Anharmonic zero-point energy of singlet FSiCl

In dimensionless normal coordinates q ∈ ℝ³, without rotational and Coriolis terms, model singlet FSiCl by H = Σωᵢ(pᵢ² + qᵢ²)/2 + V₃ + V₄ + 0.015Σqᵢ⁶, with pᵢ = −i∂ᵢ. In cm⁻¹, ω₁ = 840 (Si–F stretch), ω₂ = 504 (Si–Cl stretch) and ω₃ = 256 (bend), and

V₃ = −50q₁³ + 7.8q₁²q₂ + 9.5q₁q₂² − 25q₁q₂q₃ + 15q₁q₃² − 24q₂³ − 11q₂²q₃ − 6.5q₃³,
V₄ = 3.9q₁⁴ − 1.9q₁²q₂² + 6q₁²q₂q₃ − 4.9q₁²q₃² + 1.6q₂⁴ + 0.22q₂²q₃² + 0.51q₃⁴.

These are the leading terms, rounded, of a fit to B3LYP/def2-TZVPP gradients, and the sextic wall is added by hand. Bound the lowest eigenvalue E. All claims are about this model, not about experiment.

Bounds, including any figure marked "at least", are rounded outwards (lower ones down, upper ones up), and the threshold for t is rounded up. Widths and percentages come from the printed numbers.

The wall is needed. Without it, the potential along q = t(1, 0, 1) is 548t² − 41.5t³ − 0.49t⁴, negative beyond t = 11.7, so a wave packet moved out there has arbitrarily low energy.

The harmonic ground state has energy 800, plus ¾(3.9 + 1.6 + 0.51) + ¼(−1.9 − 4.9 + 0.22) = 2.8625 from V₄ and 0.084375 from the wall. So E ≤ 802.946875. At second order, V₃'s mean slopes lower this by 62.75²/1680 + 32.1²/1008 + 15.25²/512 = 3.820, and its three-quantum states by 1.205 (0.744 from q₁³). The result, 797.922, is no bound.

For polynomials Wᵢ(q), ‖(∂ᵢ + Wᵢ)ψ‖² ≥ 0 says that pᵢ² ≥ ∂ᵢWᵢ − Wᵢ². So E ≥ L if the potential plus Σωᵢ(∂ᵢWᵢ − Wᵢ²)/2 − L is a sum of squares. A semidefinite program finds W and a Gram matrix of size 20, which are then made exact and checked. The slack is the distance from L to the best upper bound, 798.010, relative to the 4.94 by which the harmonic state lies above that.

terms in Wᵢ | coefficients | L | slack | time
linear | 12 | 546.2 | 5100% | 100 ms
linear, and qᵢ², qᵢ³ | 18 | 756.9 | 832% | 100 ms
any quadratic (without qᵢ³) | 30 | 689.7 | 2190% | 100 ms
cubic in qᵢ and one other mode | 48 | 788.4 | 195% | 100 ms
any cubic | 60 | 797.74 | 5.5% | 200 ms

Ritz's method gives E ≤ 799.18 with up to 2 quanta (10 states), 798.013 with up to 4 quanta (35 states) and 798.010 with up to 6 quanta (84 states). Up to 14 quanta change none of these digits.

The last certificate's largest terms are

W₁ ≈ 0.999q₁ − 0.059q₁² − 0.053 − 0.014q₂q₃ + 0.01q₃²
W₂ ≈ q₂ − 0.047q₂² − 0.042 − 0.017q₁q₃ − 0.016q₂q₃
W₃ ≈ 0.999q₃ − 0.042 − 0.025q₃² + 0.024q₁q₃ − 0.018q₁q₂

To first order, −50q₁³ calls for 3·(−50)/2520 = −0.060 as the coefficient of q₁² in W₁; the optimum has −0.059. The dual program is a relaxation: it minimizes the energy over moments of q that obey just these inequalities. The next table gives the fall in L when one Wᵢ alone is kept linear, and uncertified moments for linear W / cubic W / the best Ritz state.

mode | loss | ⟨q⟩ | ⟨q²⟩ | ⟨q⁴⟩
1 (840) | 84 | 0.011 / 0.075 / 0.074 | 0.696 / 0.511 / 0.510 | 58.39 / 0.65 / 0.79
2 (504) | 39 | −0.013 / 0.063 / 0.063 | 0.757 / 0.507 / 0.507 | 28.17 / 0.73 / 0.78
3 (256) | 8.0 | 0.094 / 0.060 / 0.060 | 1.071 / 0.507 / 0.506 | 83.86 / 0.77 / 0.77

Of the first row's slack, the second row (one-mode terms) removes 84%, and the fourth (those and pairs of modes) 96%. For this model of singlet FSiCl, 797.74 ≤ E ≤ 798.010, a width of 0.034% of E. The harmonic value 800 is too high by at least 1.9, and the second-order one is not excluded. With the wall raised from 0.015, the same methods give [797.96, 798.20] (width 0.24) at 0.045 and [798.38, 798.83] (width 0.45) at 0.15.

Gaps and ratios use the printed bounds unless stated. Intermediate decimals and uncertified values are each rounded from full precision. The final lower bound is the row 'any cubic', and needs its whole certificate, not just the terms printed.